Local energies of the spin-1 XYZ chain with single-ion anisotropy

Each site n ∈ ℤ has a spin Sₙ of length 1 (ħ = 1), and

H = Σₙ [−SˣₙSˣₙ₊₁ − 0.5 [SʸₙSʸₙ₊₁ + (Sᶻₙ)²] − 2 SᶻₙSᶻₙ₊₁].

Bound the ground-state energy per site, e, by Barta's inequality with Jastrow functions.

Bounds are rounded outwards (lower ones down, upper ones and ⟨H⟩ up), but values after ≈ are rounded to the nearest. Gaps come from the printed bounds.

No off-diagonal element in the z basis is positive. The ground state is then nonnegative, so for any ψ > 0, e is an average of the local energy Hψ/ψ per site over configurations, and at least its minimum. For spins of length s and z component m, put ψ = φ Π √binomial(2s, s + m). A step from m to m ± 1 then contributes s ∓ m in place of a square root. In patterns, +, 0 and − are m = 1, 0 and −1.

For φ = 1 the local energy is −3 on the repeated pattern +, −1 on 0, −1.25 on +0, 0 on +−, −11/6 on ++0 and −2.125 on +++0, and a search of all patterns finds nothing lower than −3.

For φ = Πₙ u^((Sᶻₙ)²), lowering Sᶻₙ and lowering Sᶻₙ₊₁ multiplies φ by u^(−2Sᶻₙ − 2Sᶻₙ₊₁ + 2); lowering Sᶻₙ and raising Sᶻₙ₊₁, by u^(−2Sᶻₙ + 2Sᶻₙ₊₁ + 2) (with the values before the move).

pattern | local energy | at u = 8/5
+ | −2.5 − 0.5u⁻² | −2.6953
0 | −u² | −2.5600
+0 | −1.25 | −1.2500
+− | 1.5 − 1.5u⁻² | 0.9141
+++0 | −1.875 − 0.25u⁻² | −1.9727

Each piece of the local energy depends on at most two consecutive spins, so a configuration is a path through overlapping words, and the lowest is a cycle. The table shows a few, including the lowest from a search of them all, the pattern +, so e ≥ −345/128 ≈ −2.6953. In units of 1/3200, the pieces that depend on a word's last spin and on none later add up to −8625 on ++, −3200 on +0, 2925 on +−, −4800 on 0+, −8192 on 00, −4800 on 0−, 2925 on −+, −3200 on −0, −8625 on −−. Each is at least −8625.

For φ = Πₙ u^((Sᶻₙ)²) v^(SᶻₙSᶻₙ₊₁), lowering Sᶻₙ and lowering Sᶻₙ₊₁ multiplies φ by u^(−2Sᶻₙ − 2Sᶻₙ₊₁ + 2) v^(−Sᶻₙ₋₁ − Sᶻₙ − Sᶻₙ₊₁ − Sᶻₙ₊₂ + 1); lowering Sᶻₙ and raising Sᶻₙ₊₁, by u^(−2Sᶻₙ + 2Sᶻₙ₊₁ + 2) v^(−Sᶻₙ₋₁ + Sᶻₙ − Sᶻₙ₊₁ + Sᶻₙ₊₂ − 1).

pattern | local energy | at u = 5/3, v = 7/4
+ | −2.5 − 0.5u⁻²v⁻³ | −2.5336
0 | −0.75u²v⁻¹ − 0.25u²v | −2.4058
+0 | −0.25 − 0.25v⁻¹ − 0.75v | −1.7054
+− | 1.5 − 1.5u⁻²v³ | −1.3941
+000 | −0.625 − 0.1875u²v⁻² − 0.25u² − 0.0625u²v² | −2.0212

With words of four spins, the search finds no cycle below the pattern +, so e ≥ −2.5336.

For φ = Πₙ u^((Sᶻₙ)²) v^(SᶻₙSᶻₙ₊₁) w^(SᶻₙSᶻₙ₊₂), lowering Sᶻₙ and lowering Sᶻₙ₊₁ multiplies φ by u^(−2Sᶻₙ − 2Sᶻₙ₊₁ + 2) v^(−Sᶻₙ₋₁ − Sᶻₙ − Sᶻₙ₊₁ − Sᶻₙ₊₂ + 1) w^(−Sᶻₙ₋₂ − Sᶻₙ₋₁ − Sᶻₙ₊₂ − Sᶻₙ₊₃); lowering Sᶻₙ and raising Sᶻₙ₊₁, by u^(−2Sᶻₙ + 2Sᶻₙ₊₁ + 2) v^(−Sᶻₙ₋₁ + Sᶻₙ − Sᶻₙ₊₁ + Sᶻₙ₊₂ − 1) w^(−Sᶻₙ₋₂ + Sᶻₙ₋₁ − Sᶻₙ₊₂ + Sᶻₙ₊₃).

pattern | local energy | at u = 7/5, v = 13/6, w = 13/11
+ | −2.5 − 0.5u⁻²v⁻³w⁻⁴ | −2.5129
0 | −0.75u²v⁻¹ − 0.25u²v | −1.7401
+0 | −0.25 − 0.25v⁻¹w⁻² − 0.75vw⁻² | −1.4961
+− | 1.5 − 1.5u⁻²v³w⁻⁴ | −2.4903
++00 | −0.75 − 0.125(u⁻²v⁻¹ + v⁻¹w⁻²) − 0.375v⁻¹w² − 0.03125(u²v⁻¹w⁻⁴ + u²v³w⁴) − 0.1875u²v⁻¹ | −2.4619
++−+−−+− | 0.5 − 0.875u⁻²v − 0.375u⁻²v³ | −2.4133

With words of six spins, the search finds no cycle below the pattern +, so e ≥ −2.5129.

A matrix-product state of bond dimension 8 gives e ≤ −2.50969. Each row below optimizes one factor for every product of z components of its type and of even degree. The factors printed above were simplified, so a row of the same type can do better. A gap is the distance to −2.50969 as a fraction of that bound's depth below the infinite-temperature energy of −1/3.

products | factors | e ≥ | gap | some lowest patterns | ⟨H⟩ in ψ | time
one site | 1 | −2.687 | 8.1% | +, 0 | −1.155 | 0.01 s
pairs, distance ≤ 1 | 2 | −2.523 | 0.61% | +, 0, +− | −2.139 | 0.01 s
pairs, distance ≤ 2 | 3 | −2.5124 | 0.12% | +, +−, 00−− | −2.374 | 0.02 s
pairs, distance ≤ 3 | 4 | −2.5118 | 0.097% | +, +−, +++00 | −2.397 | 0.05 s
pairs, distance ≤ 4 | 5 | −2.5117 | 0.092% | +, +−, +++00 | not computed | 0.6 s
degree ≤ 4, distance ≤ 2 | 8 | −2.5111 | 0.065% | +, +0, 0− | −2.423 | 0.05 s
degree ≤ 4, distance ≤ 3 | 17 | −2.51018 | 0.023% | +, −, +0 | −2.457 | 0.5 s

So local energies and that state give −2.51018 ≤ e ≤ −2.50969. The lower bound comes from the optimized factors of the row “degree ≤ 4, distance ≤ 3”, by a separate certificate that is not printed. For comparison, locally translation-invariant density matrices on four spins give e ≥ −2.51025 (0.07 s).